Testing the pair occupations of five fermion modes

Let pᵢ = ⟨nᵢ⟩ and pᵢⱼ = ⟨nᵢnⱼ⟩, in percent. Does any state, with any mixture of particle numbers, have these values?
  (a) p₁ = 52, p₂ = 78, p₃ = 22, p₄ = 90, p₅ = 46, p₁₂ = 42, p₁₃ = 0, p₁₄ = 52, p₁₅ = 24, p₂₃ = 22, p₂₄ = 68, p₂₅ = 34, p₃₄ = 12, p₃₅ = 10, p₄₅ = 36
  (b) p₁ = 26, p₂ = 28, p₃ = 36, p₄ = 38, p₅ = 38, p₁₂ = 4, p₁₃ = 8, p₁₄ = 2, p₁₅ = 4, p₂₃ = 10, p₂₄ = 6, p₂₅ = 0, p₃₄ = 6, p₃₅ = 4, p₄₅ = 20
  (c) p₁ = 44, p₂ = 32, p₃ = 38, p₄ = 6, p₅ = 44, p₁₂ = 8, p₁₃ = 10, p₁₄ = 0, p₁₅ = 14, p₂₃ = 8, p₂₄ = 0, p₂₅ = 10, p₃₄ = 0, p₃₅ = 12, p₄₅ = 0
  (d) p₁ = 34, p₂ = 22, p₃ = 44, p₄ = 32, p₅ = 38, p₁₂ = 6, p₁₃ = 2, p₁₄ = 6, p₁₅ = 12, p₂₃ = 10, p₂₄ = 0, p₂₅ = 4, p₃₄ = 10, p₃₅ = 6, p₄₅ = 10

(a) A two-body density matrix must obey the N-representability conditions D, G and Q. Their diagonal parts say that a pair's four outcomes have nonnegative probabilities, pᵢⱼ, pᵢ − pᵢⱼ, pⱼ − pᵢⱼ and 100 − pᵢ − pⱼ + pᵢⱼ:
modes | both | first only | second only | neither
1 2 | 42 | 10 | 36 | 12
1 3 | 0 | 52 | 22 | 26
1 4 | 52 | 0 | 38 | 10
1 5 | 24 | 28 | 22 | 26
2 3 | 22 | 56 | 0 | 22
2 4 | 68 | 10 | 22 | 0
2 5 | 34 | 44 | 12 | 10
3 4 | 12 | 10 | 78 | 0
3 5 | 10 | 12 | 36 | 42
4 5 | 36 | 54 | 10 | 0
For three modes, the unknown ⟨nᵢnⱼnₖ⟩ cancels between opposite outcomes. All three agree with probability 100 − pᵢ − pⱼ − pₖ + pᵢⱼ + pᵢₖ + pⱼₖ (the T1 condition), and i alone differs with pᵢ − pᵢⱼ − pᵢₖ + pⱼₖ (T2):
modes | agree | each alone differs
1 2 3 | 12 | 32, 14, 42
1 2 4 | 42 | 26, 20, 12
1 2 5 | 24 | 20, 26, 30
1 3 4 | 0 | 12, 62, 26
1 3 5 | 14 | 38, 36, 12
1 4 5 | 24 | 12, 26, 38
2 3 4 | 12 | 0, 56, 32
2 3 5 | 20 | 32, 24, 24
2 4 5 | 24 | 12, 20, 44
3 4 5 | 0 | 36, 52, 12

All pass, and a mixture of occupations has these values: 12% 00011, 14% 01010, 10% 01101, 12% 01110, 10% 10010, 18% 11010, 24% 11011.

(b) For pairs:
modes | both | first only | second only | neither
1 2 | 4 | 22 | 24 | 50
1 3 | 8 | 18 | 28 | 46
1 4 | 2 | 24 | 36 | 38
1 5 | 4 | 22 | 34 | 40
2 3 | 10 | 18 | 26 | 46
2 4 | 6 | 22 | 32 | 40
2 5 | 0 | 28 | 38 | 34
3 4 | 6 | 30 | 32 | 32
3 5 | 4 | 32 | 34 | 30
4 5 | 20 | 18 | 18 | 44
For triples:
modes | agree | each alone differs
1 2 3 | 32 | 24, 22, 22
1 2 4 | 20 | 26, 20, 34
1 2 5 | 16 | 18, 28, 38
1 3 4 | 16 | 22, 24, 38
1 3 5 | 16 | 18, 28, 38
1 4 5 | 24 | 40, 20, 16
2 3 4 | 20 | 18, 26, 36
2 3 5 | 12 | 22, 22, 44
2 4 5 | 22 | 42, 12, 24
3 4 5 | 18 | 46, 16, 20

All pass. But X = n₁ + n₂ + n₃ + n₄ + n₅ − 1 is a whole number, so X(X − 1)/2 ≥ 0. As n² = n, its mean in percent would be
  100 − p₁ − p₂ − p₃ − p₄ − p₅ + p₁₂ + p₁₃ + p₁₄ + p₁₅ + p₂₃ + p₂₄ + p₂₅ + p₃₄ + p₃₅ + p₄₅ = 100 − 26 − 28 − 36 − 38 − 38 + 4 + 8 + 2 + 4 + 10 + 6 + 6 + 4 + 20 = −2,
so no state has these values.

(c) For pairs:
modes | both | first only | second only | neither
1 2 | 8 | 36 | 24 | 32
1 3 | 10 | 34 | 28 | 28
1 4 | 0 | 44 | 6 | 50
1 5 | 14 | 30 | 30 | 26
2 3 | 8 | 24 | 30 | 38
2 4 | 0 | 32 | 6 | 62
2 5 | 10 | 22 | 34 | 34
3 4 | 0 | 38 | 6 | 56
3 5 | 12 | 26 | 32 | 30
4 5 | 0 | 6 | 44 | 50
For triples:
modes | agree | each alone differs
1 2 3 | 12 | 34, 26, 28
1 2 4 | 26 | 36, 24, 14
1 2 5 | 12 | 32, 28, 28
1 3 4 | 22 | 34, 28, 16
1 3 5 | 10 | 32, 30, 28
1 4 5 | 20 | 30, 20, 30
2 3 4 | 32 | 24, 30, 14
2 3 5 | 16 | 26, 28, 30
2 4 5 | 28 | 22, 16, 34
3 4 5 | 24 | 26, 18, 32

All pass. But X = n₁ + n₂ + n₃ + 2n₄ + n₅ − 1 is a whole number, so X(X − 1)/2 ≥ 0. Its mean in percent would be
  100 − p₁ − p₂ − p₃ − p₄ − p₅ + p₁₂ + p₁₃ + 2p₁₄ + p₁₅ + p₂₃ + 2p₂₄ + p₂₅ + 2p₃₄ + p₃₅ + 2p₄₅ = 100 − 44 − 32 − 38 − 6 − 44 + 8 + 10 + 14 + 8 + 10 + 12 = −2,
so no state has these values.

(d) For pairs:
modes | both | first only | second only | neither
1 2 | 6 | 28 | 16 | 50
1 3 | 2 | 32 | 42 | 24
1 4 | 6 | 28 | 26 | 40
1 5 | 12 | 22 | 26 | 40
2 3 | 10 | 12 | 34 | 44
2 4 | 0 | 22 | 32 | 46
2 5 | 4 | 18 | 34 | 44
3 4 | 10 | 34 | 22 | 34
3 5 | 6 | 38 | 32 | 24
4 5 | 10 | 22 | 28 | 40
For triples:
modes | agree | each alone differs
1 2 3 | 18 | 36, 8, 38
1 2 4 | 24 | 22, 22, 32
1 2 5 | 28 | 20, 24, 28
1 3 4 | 8 | 36, 38, 18
1 3 5 | 4 | 26, 48, 22
1 4 5 | 24 | 26, 28, 22
2 3 4 | 22 | 22, 24, 32
2 3 5 | 16 | 14, 32, 38
2 4 5 | 22 | 28, 26, 24
3 4 5 | 12 | 38, 18, 32

All pass. But X = n₁ + n₂ + n₃ + n₄ + n₅ − 1 is a whole number, so X(X − 1)/2 ≥ 0. Its mean in percent would be
  100 − p₁ − p₂ − p₃ − p₄ − p₅ + p₁₂ + p₁₃ + p₁₄ + p₁₅ + p₂₃ + p₂₄ + p₂₅ + p₃₄ + p₃₅ + p₄₅ = 100 − 34 − 22 − 44 − 32 − 38 + 6 + 2 + 6 + 12 + 10 + 4 + 10 + 6 + 10 = −4,
so no state has these values.